The vorticity at which a superconducting ring nucleates in a non-uniform field

The linearized Ginzburg–Landau operator H = (−i∇ − A)² acts on the continuum ring 1/2 < r < 1, with ∂ψ/∂r = 0 at r = 1/2 and ∂ψ/∂r = 0 at r = 1. The field is B = 2 − 16r², in the hole too, plus a line of 0.25 flux quanta at the centre, so A_φ = 0.25/r + r − 4r³. Which angular factor e^(imφ) has the lowest level E, and what is E?

Bounds, including those on the potential, are rounded outwards (lower ones down, upper ones up). Gaps come from the printed numbers.

The enclosed flux is Φ = 0.25 + r² − 4r⁴ quanta, and sector m has the potential (m − Φ)²/r². Since −2.75 ≤ Φ ≤ 0.25, any m < −3 or m > 1 has a higher potential everywhere than the nearer of those two, and can't be lowest. Put r = 1/2 + ½x and call the radial function f(x). For f > 0 obeying the boundary conditions, a sector's lowest level lies within the range of Hf/f (Barta). When its numerator and denominator are expanded in x^j(1 − x)^(n − j), with n the larger degree, Hf/f is a weighted mean of the ratios of their coefficients. Numerical solutions suggest separating the sectors at 1.65.

The potential alone exceeds 2.1 for m = 1.

m = −1: Hf = [−(16 + 32x + 16x²)f″ − (16 + 16x)f′ + (25 − 20x − 46x² − 20x³ + 31x⁴ + 44x⁵ + 26x⁶ + 8x⁷ + x⁸)f]/(4 + 8x + 4x²), with f′(1) = 0 and f′(0) = 0.
  f = 26 + 15x² − 23x³ + 15x⁴ − 9x⁵ + 4x⁶, f′ = 30x − 69x² + 60x³ − 45x⁴ + 24x⁵,
  Hf/f = (170 + 248x + 859x² − 1923x³ + 1671x⁴ + 753x⁵ − 1113x⁶ + 189x⁷ − 135x⁸ − 177x⁹ − 51x¹⁰ + 39x¹¹ + 47x¹² + 23x¹³ + 4x¹⁴)/(104 + 208x + 164x² + 28x³ − 64x⁴ − 8x⁵ + 4x⁶ − 4x⁷ + 16x⁸).
The ratios are 170/104 ≈ 1.63, 2628/1664 ≈ 1.58, 19553/12332 ≈ 1.59, 89609/56076 ≈ 1.60, 278310/174660 ≈ 1.59, 618338/393900 ≈ 1.57, 1018455/662860 ≈ 1.54, 1273659/845044 ≈ 1.51, 1225554/819700 ≈ 1.50, 908042/601828 ≈ 1.51, 509637/329176 ≈ 1.55, 207917/130096 ≈ 1.60, 56914/35152 ≈ 1.62, 9000/5824 ≈ 1.55, 604/448 ≈ 1.35, all below 1.65.

m = −3: Hf = [−(16 + 32x + 16x²)f″ − (16 + 16x)f′ + (169 − 52x − 126x² − 84x³ + 15x⁴ + 44x⁵ + 26x⁶ + 8x⁷ + x⁸)f]/(4 + 8x + 4x²).
  f = 2 + 3x² − 2x³, f′ = 6x − 6x²,
  Hf/f = (242 − 200x + 543x² − 374x³ − 244x⁴ + 88x⁵ + 265x⁶ + 118x⁷ − 8x⁸ − 28x⁹ − 13x¹⁰ − 2x¹¹)/(8 + 16x + 20x² + 16x³ − 4x⁴ − 8x⁵).
The ratios are 242/8 ≈ 30.25, 2462/104 ≈ 23.67, 11853/620 ≈ 19.12, 35443/2236 ≈ 15.85, 72172/5404 ≈ 13.36, 103324/9148 ≈ 11.29, 104547/11012 ≈ 9.49, 74321/9380 ≈ 7.92, 36932/5516 ≈ 6.70, 12888/2124 ≈ 6.07, 3081/480 ≈ 6.42, 387/48 ≈ 8.06, all above 1.65.

m = −2: Hf = [−(16 + 32x + 16x²)f″ − (16 + 16x)f′ + (81 − 36x − 86x² − 52x³ + 23x⁴ + 44x⁵ + 26x⁶ + 8x⁷ + x⁸)f]/(4 + 8x + 4x²).
  f = 3 + 3x² − 2x³, f′ = 6x − 6x²,
  Hf/f = (147 − 204x + 273x² − 138x³ − 117x⁴ + 148x⁵ + 251x⁶ + 110x⁷ − 7x⁸ − 28x⁹ − 13x¹⁰ − 2x¹¹)/(12 + 24x + 24x² + 16x³ − 4x⁴ − 8x⁵).
The ratios are 147/12 ≈ 12.25, 1413/156 ≈ 9.06, 6318/924 ≈ 6.84, 17394/3292 ≈ 5.28, 32637/7828 ≈ 4.17, 43471/13012 ≈ 3.34, 41858/15380 ≈ 2.72, 29898/12884 ≈ 2.32, 16787/7472 ≈ 2.25, 7753/2848 ≈ 2.72, 2604/640 ≈ 4.07, 420/64 ≈ 6.56, all above 1.65.

m = 0: Hf = [−(16 + 32x + 16x²)f″ − (16 + 16x)f′ + (1 − 4x − 6x² + 12x³ + 39x⁴ + 44x⁵ + 26x⁶ + 8x⁷ + x⁸)f]/(4 + 8x + 4x²).
  f = 43 − 8x² + x⁴ + 2x⁶, f′ = −16x + 4x³ + 12x⁵,
  Hf/f = (299 + 596x + 54x² + 100x³ + 510x⁴ − 320x⁵ − 350x⁶ − 4x⁷ − 138x⁸ + 4x⁹ + 96x¹⁰ + 96x¹¹ + 53x¹² + 16x¹³ + 2x¹⁴)/(172 + 344x + 140x² − 64x³ − 28x⁴ + 8x⁵ + 12x⁶ + 16x⁷ + 8x⁸).
The ratios are 299/172 ≈ 1.738, 4782/2752 ≈ 1.738, 35011/20264 ≈ 1.728, 156072/91056 ≈ 1.714, 474929/279064 ≈ 1.702, 1046898/617312 ≈ 1.696, 1727899/1016808 ≈ 1.699, 2171548/1267408 ≈ 1.713, 2086983/1201860 ≈ 1.736, 1522310/863392 ≈ 1.763, 825355/462960 ≈ 1.783, 320012/179936 ≈ 1.778, 83194/48024 ≈ 1.732, 13060/7904 ≈ 1.652, 1014/608 ≈ 1.668, all above 1.65.

So the ground state has m = −1. Polynomials fitted to flatten Hf/f about the numerical energies, checked exactly, for it and for m = 0, which lies about 0.181 higher:
degree | E ≥ | E ≤ | m = 0 level ≥ | ≤ | E's gap/splitting | seconds
3 | 0.1 | 5.0 | 0.6 | 4.0 | 27 | 0.008
4 | 1.26 | 1.87 | 1.35 | 2.13 | 3.4 | 0.01
6 | 1.522 | 1.562 | 1.709 | 1.736 | 0.22 | 0.01
8 | 1.5407 | 1.5419 | 1.7211 | 1.7232 | 0.0066 | 0.02
11 | 1.541263 | 1.541286 | 1.7221007 | 1.7221077 | 1.3e-4 | 0.03
15 | 1.541274543 | 1.541274579 | 1.7221041853 | 1.7221041902 | 2.0e-7 | 0.05

The candidate sectors' lowest levels are about 9.688 (m = −3), 4.398 (m = −2), 1.541 (m = −1), 1.722 (m = 0) and 5.486 (m = 1). The commutator bound H ≥ −B would claim 2, which is false here: it omits a boundary term.

The lowest sector as B is scaled, with the flux line fixed:
factor | m | lower | upper
0.3 | 0 | 0.1098 | 0.1099
0.55 | 0 | 0.4359 | 0.4360
0.85 | 0 | 1.2007 | 1.2008
1 | −1 | 1.5412 | 1.5413
1.1 | −1 | 1.6860 | 1.6861